The Lipkin–Meshkov–Glick model with 80 fermions: bounds from sums of squares

80 fermions occupy two 80-fold levels a distance 200 apart, in the multiplet of largest quasi-spin. They have the pair-scattering term −(S₊² + S₋²)/2, an exchange term 2 (S_x² + S_y²) and a one-body mixing −20 S_x. On the 81 states of S = 40, with [S_x, S_y] = iS_z,
H = S_x² + 3 S_y² − 20 S_x + 200 S_z.
Bound the lowest eigenvalue E.

Bounds are rounded outwards (lower ones down, upper ones up). Gaps and percentages come from the printed numbers, unless stated otherwise.

A coherent state along the unit vector n has ⟨S_x²⟩ = 1580 n_x² + 20, so ⟨H⟩ = 1580 n_x² + 4740 n_y² − 800 n_x + 8000 n_z + 80. At n = (0.07, 0, −√0.9951), E ≤ −7948.63. At the unrounded minimum the curvatures of ⟨H⟩/S are 279.1 and 437.5, so harmonic fluctuations would lower its −7948.647 by (√437.5 − √279.1)²/4, to −7953.078 (uncertified). With m the projection on the unrounded best n, the states m = 39 and 38 lie 358 and 713 above m = 40, and |⟨40|H|38⟩| ≈ 56.4. Mixing m ≥ 38 gives E ≤ −7953.076, m ≥ 36 gives E ≤ −7953.156 and m ≥ 32 gives E ≤ −7953.158.

Berezin–Lieb. H is an integral over coherent-state projectors, which resolve the identity, of a function found by S_x → 41 n_x and S_x² → 41·41.5 n_x² − 20.5. So E is at least that function's minimum on the sphere. The function is 1701.5 n_x² + 5104.5 n_y² − 820 n_x + 8200 n_z − 82. Adding 4117.63 (n² − 1) and completing squares, E ≥ −82 − 4117.63 − 410²/5819.13 − 4100²/4117.63 ≥ −8310.97.

Real squares. Adding 2.48 times the Casimir S_x² + S_y² + S_z² = 1640 gives H + 4067.2 = 3.48 S_x² + 5.48 S_y² + 2.48 S_z² − 20 S_x + 200 S_z. Completing each square, E ≥ −4067.2 − 10²/3.48 − 100²/2.48 ≥ −8128.20. Equality would need the sharp values S_x ≈ 2.87, S_y = 0 and S_z ≈ −40.3, against ΔS_x ΔS_y ≥ |⟨S_z⟩|/2 ≈ 20.15.

Complex squares are positive too, and bring in the commutators:
A = 3.4529 S_x − 4.3312 iS_y − 9.88945, A†A = 11.92251841 S_x² + 18.75929344 S_y² − 68.29456381 S_x + 14.95520048 S_z + 97.8012213025,
B = 2.4529 S_z − 0.2211 iS_y + 97.8344, B†B = 0.04888521 S_y² + 6.01671841 S_z² − 0.54233619 S_x + 479.95599952 S_z + 9571.56982336.
With 2.4529 times the Casimir,
H + 4022.756 = 3.4529 S_x² + 5.4529 S_y² + 2.4529 S_z² − 20 S_x + 200 S_z = A†A/3.4529 + B†B/2.4529 + r S_y² − 9.88945²/3.4529 − 97.8344²/2.4529,
where r = 5.4529 − 4.3312²/3.4529 − 0.2211²/2.4529 ≈ 6.1×10⁻⁵ > 0. So E ≥ −4022.756 − 9.88945²/3.4529 − 97.8344²/2.4529 ≥ −7953.225.

Diagonalization gives E ≤ −7953.15821, which is about 4.51 below the best coherent state's −7948.647. Gaps are shares of that 4.51. The ground state's unrounded moments give ⟨A†A/3.4529⟩ ≈ 0.0012, ⟨B†B/2.4529⟩ ≈ 0.064 and ⟨r S_y²⟩ ≈ 0.00097. The harmonic estimate is too high by 1.8%. The best sums of squares of polynomials of degree d in the spin give these bounds, beside the (uncertified) moments of their dual solutions. Each row has its own certificate, which isn't printed, so d = 1 can beat the rounded squares above.
d | operators | E ≥ | gap | ⟨S_x²⟩ | ⟨S_y²⟩ | ⟨S_z²⟩ | ⟨S_x⟩ | ⟨S_z⟩ | time
1 | 4 | −7953.22373 | 1.5% | 33.22 | 15.90 | 1590.88 | 2.86 | −39.88 | 20 ms
2 | 9 | −7953.15822 | 0.00022% | 33.13 | 15.95 | 1590.91 | 2.86 | −39.88 | 70 ms
exact | – | −7953.15822 | – | 33.13 | 15.95 | 1590.91 | 2.86 | −39.88 | –

For other spins, with the linear terms multiplied by S/40, the energy, that scale and each method's gap are below. The row S = 40 uses the figures above, and the others unrounded ones.
S | E ≤ | scale | Berezin–Lieb | real squares | d = 1 | d = 2
10 | −482.93 | 1.12 | 8117% | 3867% | 5.9% | ≤0.01%
20 | −1969.43 | 2.25 | 7993% | 3875% | 2.9% | ≤0.01%
40 | −7953.15 | 4.51 | 7934% | 3881% | 1.5% | 0.00022%
80 | −31963.41 | 9.03 | 7902% | 3883% | 0.72% | ≤0.01%